Band minimum with Rashba spin–orbit coupling and a Zeeman term, in a rectangular lattice with plane group pm

A spin-½ particle in the infinite plane has H = p² + 0.8 p₁σy − 0.8 p₂σx + 0.3 σz + V, where p₁ and p₂ are the components of −i∇ along ∇x and across it (on the side of ∇y), and

V = −0.4 C₁ + 0.4 C₂ + 0.6 C₃
C₁ = cos y
C₂ = sin y
C₃ = cos x cos y

The coordinates are the phases bᵢ·r of the cell's reciprocal basis, so ∇² = ∂x² + 2∂y², with energies in units of ħ²b₁²/2m. Reciprocal vectors G = (h, j) have integer entries, and |G|² = h² + 2j². Bound its least energy E₁ over all Bloch vectors. Γ is the point k = 0.

Bounds are rounded outwards (lower ones down, upper ones up), and squared distances are rounded up. Percentages come from the printed numbers.

Term by term V ≥ −(0.4×1 + 0.4×1 + 0.6×1) = −1.4, and subdividing the cell proves V ≥ v = −1.08. First bound E₀, the least energy of p² + V, whose eigenfunction is positive and so fully symmetric.

function | t = p² | mean square
f₁ = 1 | 0 | 1
f₂ = cos x | 1 | 1/2
f₃ = cos y | 2 | 1/2
f₄ = sin y | 2 | 1/2
f₅ = cos x cos y | 3 | 1/4
f₆ = cos 2y | 8 | 1/2
f₇ = sin 2y | 8 | 1/2
f₈ = cos x cos 2y | 9 | 1/4

C₁f₁ = f₃
C₂f₁ = f₄
C₃f₁ = f₅
Vf₁ = −0.4 f₃ + 0.4 f₄ + 0.6 f₅
C₁f₃ = (1/2) f₁ + (1/2) f₆
C₂f₃ = (1/2) f₇
C₃f₃ = (1/2) f₂ + (1/2) f₈
Vf₃ = −0.2 f₁ + 0.3 f₂ − 0.2 f₆ + 0.2 f₇ + 0.3 f₈

Orthogonal to f₁ and f₃, p² + V ≥ t + v ≥ 1 − 1.08 = −0.08. So E = −0.18 is a lower bound if the Schur complement of p² + V − E on f₁ and f₃ is nonnegative. Each other function lowers that by at most the product of its couplings over t + v − E, which leaves [[a, b], [b, c]], with
a = 0.18 − 0.08/1.1 − 0.09/2.1 ≥ 0.0644
c = 1.09 − 0.045/0.1 − 0.04/7.1 − 0.0225/8.1 ≥ 0.6315
b = −0.2
As a > 0 and ac ≥ b², E₀ ≥ −0.18. From above, f₁ + u f₃ has energy (−0.4 u + u²)/(1 + 0.5 u²), and u = 0.2 gives E₀ ≤ −0.039. More functions give −0.1105 ≤ E₀ ≤ −0.1104.

Without V the least energy is min [p² − √(0.64 p² + 0.09)] = −0.300625, so E₁ ≥ −1.381. Multiplying the minimizing spinor plane wave by that eigenfunction gives E₁ ≤ E₀ − 0.300625 ≤ −0.411. Completing squares, H = (p₁ + 0.4σy)² + (p₂ − 0.4σx)² − 0.32 + 0.3σz + V. A gauge field, even a matrix one, can't bring the kinetic energy below that of the spinor's modulus, so this diamagnetic inequality gives E₁ ≥ E₀ − 0.32 − 0.3 ≥ −0.731. Or give a share s of p² to the spin terms and the rest to V, and add the two parts' least energies. These rows include the best of s = 0.1, 0.2, …, 0.9:

s | spin part ≥ | lattice part ≥ | E₁ ≥
0.3 | −0.576 | −0.158 | −0.734
0.5 | −0.391 | −0.220 | −0.611
0.7 | −0.328 | −0.344 | −0.672

V's symmetries, with the spin turned to match and time reversed for each reflection, leave 1/2 of the zone, a quadrilateral with corners X = (1/2, 0), X′ = (−1/2, 0), S = (1/2, 1/2) and S′ = (−1/2, 1/2). Keep 86 spinor waves, and use H ≥ p² − 0.8 |p| − 1.38 on the rest, with |p| ≥ |G| − max |k|, in a Schur complement at energy 0.8, to get a lower matrix. Cut the domain into cells, and let μ be the lower matrix's least eigenvalue at k, which is at most the lowest band there. For any point c, μ − |k − c|² is concave in k, so its least value at the corners bounds the whole cell. With rounded entries, eight triangles give E₁ ≥ −0.527:

corners | μ there | c | squared distance to c | least difference
(0, 0), X′, (0, 1/4) | −0.445, −0.424, −0.435 | (−0.23, 0.12) | 0.082, 0.102, 0.087 | −0.527
(0, 1/4), X′, (−1/2, 1/4) | −0.435, −0.424, −0.394 | (−0.24, 0.13) | 0.087, 0.102, 0.097 | −0.526
(0, 1/4), (−1/2, 1/4), S′ | −0.435, −0.394, −0.342 | (−0.21, 0.32) | 0.054, 0.094, 0.149 | −0.491
(0, 1/4), (0, 1/2), S′ | −0.435, −0.390, −0.342 | (−0.19, 0.34) | 0.053, 0.088, 0.148 | −0.490
(0, 1/4), S, (0, 1/2) | −0.435, −0.342, −0.390 | (0.19, 0.34) | 0.053, 0.148, 0.088 | −0.490
X, (0, 0), (0, 1/4) | −0.424, −0.445, −0.435 | (0.23, 0.12) | 0.102, 0.082, 0.087 | −0.527
X, (1/2, 1/4), (0, 1/4) | −0.424, −0.394, −0.435 | (0.24, 0.13) | 0.102, 0.097, 0.087 | −0.526
(1/2, 1/4), S, (0, 1/4) | −0.394, −0.342, −0.435 | (0.21, 0.32) | 0.094, 0.149, 0.054 | −0.491

Ritz's value at (−5/32, 0), found by the bisection below, gives E₁ ≤ −0.445543. The slack is the distance to the best upper bound, as a share of E₀ − E₁ ≈ 0.335. Now bisect the worst cell repeatedly, each half keeping its parent's bound if that is better. Here the corner values and distances aren't rounded.

method | E₁ ≥ | slack | time
diamagnetic | −0.731 | 85% | –
sharing, s = 0.5 | −0.611 | 49% | –
two triangles | −0.761 | 94% | 13 ms
eight triangles | −0.524 | 23% | 71 ms
30 triangles | −0.461 | 4.6% | 0.3 s
120 triangles | −0.44620 | 0.20% | 1.2 s
500 triangles | −0.445552 | 0.0027% | 4.3 s

So −0.445552 ≤ E₁ ≤ −0.445543. At Γ the band is at least −0.4445, so the minimum isn't there. The spin terms gain between 1.11 and 1.12 times what they do without V. At other couplings:

spin–orbit terms times | E₀ − E₁ | without V | a near-best k
0.5 | [0.306, 0.307] | 0.300 | (0, 0)
1 | [0.335, 0.336] | 0.301 | (−0.16, 0)
1.5 | [0.535, 0.536] | 0.423 | (−0.38, 0.50)